Proving the ground-state spin of a seven-site cluster with 12 bonds as the repulsion varies

The seven sites have one orbital each, and the 12 bonds are 1–2–3–4–5–6, 1–4, 1–5, 2–6, 3–5, 4–6, 4–7 and 5–7. The Hamiltonian is H = −t Σ hᵢⱼ + U Σ nᵢ↑nᵢ↓, where hᵢⱼ = Σσ (c†ᵢσ cⱼσ + h.c.) hops along a bond. Here t = −1, so energies are in units of |t|.

E(S) is the finite model's lowest energy with five electrons and total spin S. Which spin is lowest at each point of 4 ≤ U ≤ 16?

Lower bounds are rounded down, intervals where the spin is proved are rounded inwards, and those that contain a crossing outwards. Percentages come from the printed intervals.

The one-electron levels are −2.902, −1, −0.640, 0 (twice), 0.882 and 3.659, so five free electrons leave an open shell, with one in the orbital at −0.640. Values on a grid prove nothing in between, but each E is a minimum of functions linear in U, and so is concave. It therefore lies above the chord through any two lower bounds, between their points, and below the straight line ⟨H(U)⟩ of any one trial state, whose slope is that state's number of doubly occupied sites. The lower bounds below come from verified Cholesky factorizations (the numbers of multiplets are 490 for S = 1/2 and 224 for S = 3/2; 0.5 s in all), and the lines from the lowest state at each point, rounded upwards.

U | E(1/2) ≥ | line above E(1/2) | E(3/2) ≥ | line above E(3/2) | other spins ≥
4 | −6.0221 | −6.84 + 0.2046U | −5.9912 | −6.7995 + 0.2021U | −4.5420
5 | −5.8400 | −6.6489 + 0.1619U | −5.8143 | −6.5855 + 0.1543U | −4.5420
6 | −5.6950 | −6.4735 + 0.1298U | −5.6782 | −6.3968 + 0.1198U | −4.5420
7 | −5.5779 | −6.3165 + 0.1056U | −5.5716 | −6.2351 + 0.0949U | −4.5420
8 | −5.4820 | −6.1781 + 0.0871U | −5.4864 | −6.0979 + 0.0765U | −4.5420
9 | −5.4024 | −6.0566 + 0.0728U | −5.4172 | −5.9815 + 0.0628U | −4.5420
12 | −5.2299 | −5.7741 + 0.0454U | −5.2711 | −5.7237 + 0.0378U | −4.5420
16 | −5.0889 | −5.5259 + 0.0274U | −5.1553 | −5.5097 + 0.0222U | −4.5420

The lines above E(3/2) from U = 12 and 16 meet at U ≈ 13.718, at a height of −5.2052. The nearest rival chord, under E(1/2), is at −5.1693 there and clears both ends too, so S = 3/2 on that whole interval. Between U = 7 and 8, the chord under E(3/2) minus the line −6.3165 + 0.1056U above E(1/2) goes from 0.0057 to −0.0147, which gives S = 1/2 from 7 up to 7.27. Between U = 8 and 7, the chord under E(1/2) minus the line −6.0979 + 0.0765U above E(3/2) goes from 0.0039 to −0.0155, which gives S = 3/2 from 8 down to 7.80. The points were chosen one at a time, each near the middle of a long stretch that was still open. Using every interval's chords and the lines from its two ends, they decide this much:

point added | proved | share of the range left open
4 and 16 | S = 1/2 on (4, 4.22); S = 3/2 on (14.82, 16) | 88%
8 | S = 1/2 on (4, 4.38); S = 3/2 on (7.94, 8.14) and (13.57, 16) | 75%
12 | S = 1/2 on (4, 4.38); S = 3/2 on (7.94, 8.28) and (10.41, 16) | 47%
6 | S = 1/2 on (4, 4.63) and (5.39, 6.48); S = 3/2 on (7.87, 8.28) and (10.41, 16) | 36%
9 | S = 1/2 on (4, 4.63) and (5.39, 6.48); S = 3/2 on (7.87, 16) | 18%
7 | S = 1/2 on (4, 4.63) and (5.39, 7.27); S = 3/2 on (7.8, 16) | 11%
5 | S = 1/2 on (4, 7.27); S = 3/2 on (7.8, 16) | 4.4%

The doublet and the quartet cross somewhere in 7.27 ≤ U ≤ 7.80. At U = 8 their lines' slopes are 0.0871 and 0.0765, so raising U favours the quartet.